A moment hierarchy for spins 1/2 on a polyhedron of 4 triangles, 8 pentagons and 6 hexagons

All 28 sites have spin s = 1/2. H = Σ J Sᵢ·Sⱼ over 44 bonds:
J = 1 on the path 1–2–…–28, 1–3, 1–13, 2–11, 4–9, 4–14, 5–7, 6–16, 8–17, 10–19, 11–21, 12–24, 15–25, 16–28, 18–23, 20–22, 23–27, 26–28
It has 2.7×10⁸ states and 8 site symmetries. Enclose its ground-state energy E₀.

Bounds are rounded outwards (lower ones down, upper ones up). Gaps and percentages come from the printed bounds.

Luttinger–Tisza. As a matrix, J + diag(μ) ⪰ 0 for μ = 1.48 on {1,7,20,26}, 1.99 on {2,3,5,6,21,22,27,28}, 3.29 on {4,11,16,23}, 2.63 on {8,13,19,25} and 2.58 on {9,10,12,14,15,17,18,24}. Then H + ½Σ μSᵢ² is a sum of squares, and E₀ ≥ −½Σ μ s(s+1) = −½(4×1.48×0.75 + 8×1.99×0.75 + 4×3.29×0.75 + 4×2.63×0.75 + 8×2.58×0.75) ≥ −24.810. With s² instead, unentangled states have ⟨H⟩ ≥ −8.270.

Or split H into solvable pieces and their symmetry images, and add up the minima. S(A) sums the spins on the sites A:
  0.5 S₄·S(3,5,9) ≥ −0.5×(1/2)×(3/2 + 1) = −0.625 [8 images]
  S₈·S(7,9,17) ≥ −(1/2)×(3/2 + 1) = −1.25; likewise S₁₃·S(1,12,14), S₁₉·S(10,18,20) and S₂₅·S(15,24,26)
  0.5 S(1,2,3)² ≥ 0.5×(1/2)×(3/2) = 0.375; likewise S(5,6,7)², S(20,21,22)² and S(26,27,28)²
  0.5 S₉·S(4,10) ≥ −0.5×(1/2)×(1 + 1) = −0.5 [8 images]
Pairs in several pieces get their full J: 2×0.5 = 1 on 2–11, 4–9, 9–10 (and pairs equivalent by symmetry). Subtract the squares' s(s+1) terms, 6×0.75 = 4.5. So E₀ ≥ −8×0.625 − 4×1.25 + 4×0.375 − 8×0.5 − 4.5 = −17. Luttinger–Tisza's optimum would make S₈·S(7,9,17) ≈ −1.97, below its minimum.

Singlets on 1–13, 2–3, 4–9, 5–6, 7–8, 10–19, 11–21, 12–24, 14–15, 16–28, 17–18, 20–22, 23–27, 25–26 give E₀ ≤ −14×0.75 = −10.5.

Matrix-product states of spin 0 keeping 10, 30, 100 and 300 multiplets (14 s) certify E₀ ≤ −13.183, −13.503, −13.609 and −13.620. From below, minimize ⟨H⟩ over moments that obey ⟨O†O⟩ ≥ 0 for O in a growing span of operators, and two commutator conditions that any ground state meets. Quadratics are Sᵢ·Sⱼ, Sᵢ×Sⱼ and the symmetric traceless tensors SᵢᵃSⱼᵇ. Gaps are relative to the best trial energy, −13.620:
  the identity and the 28 spins, which is Luttinger–Tisza with the best μ (57 moments, <0.1 s): E₀ ≥ −24.801, gap 82%
  + quadratics on the 44 bonds (416 moments, 0.2 s): E₀ ≥ −15.048, gap 10%
  + ⟨[H, Sᵢ·Sⱼ×Sₖ]⟩ = 0 on connected sites, where it needs no new moments (416 moments, 0.1 s): E₀ ≥ −15.009, gap 10%
  + ⟨[O†, [H, O]]⟩ ≥ 0 on bonds (427 moments, 0.2 s): E₀ ≥ −14.648, gap 7.5%
So −0.5232 ≤ E₀/28 ≤ −0.4864. Entanglement gains at least −8.27 + 13.62 = 5.35, and the enclosure's width, 1.028, is 19% of that.

The quadratics gain 9.753 in reaching −15.048. That bound barely changes without Sᵢ·Sⱼ, falls to −16.673 (17% of the gain lost) without Sᵢ×Sⱼ and barely changes without the tensors.

Uncertified mean ⟨Sᵢ·Sⱼ⟩ in the last relaxation (trial state in brackets), for 68 of the 378 pairs:
  distance 1: −0.166 (−0.065) on 8 pairs like 1–2, −0.513 (−0.605) on 4 pairs like 1–13, −0.392 (−0.481) on 4 pairs like 2–3, −0.370 (−0.357) on 8 pairs like 2–11, −0.304 (−0.259) on 8 pairs like 4–9, −0.307 (−0.223) on 8 pairs like 8–9, −0.462 (−0.510) on 4 pairs like 9–10
  distance 2: −0.036 (−0.023) on 8 pairs like 1–4
  distance 3: 0.049 (0.017) on 8 pairs like 1–5
  distance 4: −0.095 (−0.024) on 8 pairs like 1–6
The pieces' gap of 25% arises as the trial state's unrounded correlations give 0.5 S₄·S(3,5,9) ≈ −0.49 against −0.625, S₈·S(7,9,17) ≈ −1.05 against −1.25, 0.5 S(1,2,3)² ≈ 0.51 against 0.375 and 0.5 S₉·S(4,10) ≈ −0.38 against −0.5.

With ⟨H⟩ at most the trial energy, quadratics and commutators certify that in any ground state ⟨Sᵢ·Sⱼ⟩, averaged over the 8 pairs like 1–2, is in [−0.47, 0.053], which leaves its sign open. Likewise S(S+1) ≤ 27.2, so the total spin is at most 4.